Two bosons and an impurity in a one-dimensional trap

Two identical bosons A of mass 1 and an atom B of mass 2 move on a continuous line, each in a harmonic trap with ħ = ω = 1. Pairs repel by gδ(x − x′), with g(AA) = 0.5 and g(AB) = 10. E is the second level of even parity of the internal motion, without the centre of mass's ½.

Bounds are rounded outwards (lower ones down, upper ones up). Gaps come from the printed numbers.

In mass-scaled coordinates this is a plane oscillator, where a pair of reduced mass μ makes a δ line of strength γ = g√μ: 0.5√(1/2) = 0.35355 for AA and 10√(2/3) = 8.1650 for AB. Each ordering fills a wedge of angle φ, with cos²φ = (1/2) × (2/3)/1² = 1/3 (54.736°) for AAB and cos²φ = (2/3) × (2/3)/2² = 1/9 (70.529°) for ABA. Free levels are 1, 3, 3, 5, 5, 5, 7, 7, …, and hard cores on all three pairs give 1 + 180°/54.736° in AAB, so 3 ≤ E ≤ 4.289.

In the free states with (2, 0) and (0, 2) quanta along and across AA, √π V = 0.35355 × [[1, 0], [0, 1/2]] + 2 × 8.1650 × [[1/3, 1/3], [1/3, 1/2]] ≈ [[5.797, 5.443], [5.443, 8.342]], with eigenvalues 1.480 and 12.659, so first order estimates 3 + 1.480/√π = 3.835.

Weinstein weakens each line by letting it act on only n Hermite modes. With G their free resolvent, each negative eigenvalue of 1/γ + G(ε) is a level lifted above ε. Take ε = 3.07 and the mode exp(−x²/2), which leaves 2.57 for the motion across. On one line G = Γ(−1.035)/2Γ(−0.535) = −3.9605. Between lines √π G = Σⱼ C(2j, j) 4⁻ʲ cos²ʲφ/(2j + 1 − ε):
AA and AB: −1/2.07 − (1/6)/0.07 + (1/24)/1.93 + (5/432)/3.93 + (35/10368)/5.93 + …, so the whole series gives G = −1.6016
AB and the other AB: −1/2.07 − (1/18)/0.07 + (1/216)/1.93 + (5/11664)/3.93 + 4.17×10⁻⁵/5.93 + …, so G = −0.7189.
On AA and the normalized sum of the AB modes (whose coupling to AA gains √2), 1/γ + G = [[2.8284 − 3.9605, −2.2650], [−2.2650, 0.1225 − 3.9605 − 0.7189]], with eigenvalues −5.68 and −0.0050. Of three free levels under 3.07, one can stay, so E ≥ 3.07. At 3.12, [[0.558, −1.464], [−1.464, −2.674]] lifts one of three, too few.

Rayleigh–Ritz with polynomials in each wedge's polar coordinates gives upper bounds. Gaps are relative to the shift from 3, about 0.400.
n | trial functions | lower | upper | gap | time
1 | 6 | 3.07 | 4.27 | 300% | 70 ms
2 | 15 | 3.390 | 3.413 | 5.8% | 90 ms
4 | 45 | 3.39942 | 3.40013 | 0.18% | 0.096 s
8 | 91 | 3.39999 | 3.40011 | 0.030% | 0.13 s
16 | 191 | 3.400081 | 3.400105 | 0.0060% | 0.25 s
32 | 305 | 3.4000982 | 3.4001043 | 0.0015% | 0.80 s
So 3.4000982 ≤ E ≤ 3.4001043. Eight modes give 3.389 without AA (whose trial ⟨V⟩ is 0.012) and 3.097 without AB (whose trial ⟨V⟩ is 0.116).

The same methods enclose the other low levels of this symmetry.
level | free | bounds (lower at n = 8) | all cores hard
lowest | 1 | [2.7497, 2.7510] | 1 + 180°/70.529° ≈ 3.552 in ABA
third | 3 | [4.6829, 4.6870] | 3 + 180°/70.529° ≈ 5.552 in ABA
fourth | 5 | [5.37284, 5.37323] | 3 + 180°/54.736° ≈ 6.289 in AAB
fifth | 5 | [5.943097, 5.943099] | 5 + 180°/70.529° ≈ 7.552 in ABA
sixth | 5 | [6.6268, 6.6359] | 1 + 360°/54.736° ≈ 7.577 in AAB

Scaling all couplings:
g(AA), g(AB) | lower at n = 16 | upper
0.05, 1 | 3.0807723 | 3.0807747
0.25, 5 | 3.295892 | 3.295918
1, 20 | 3.470731 | 3.470747
5, 100 | 3.761634 | 3.761662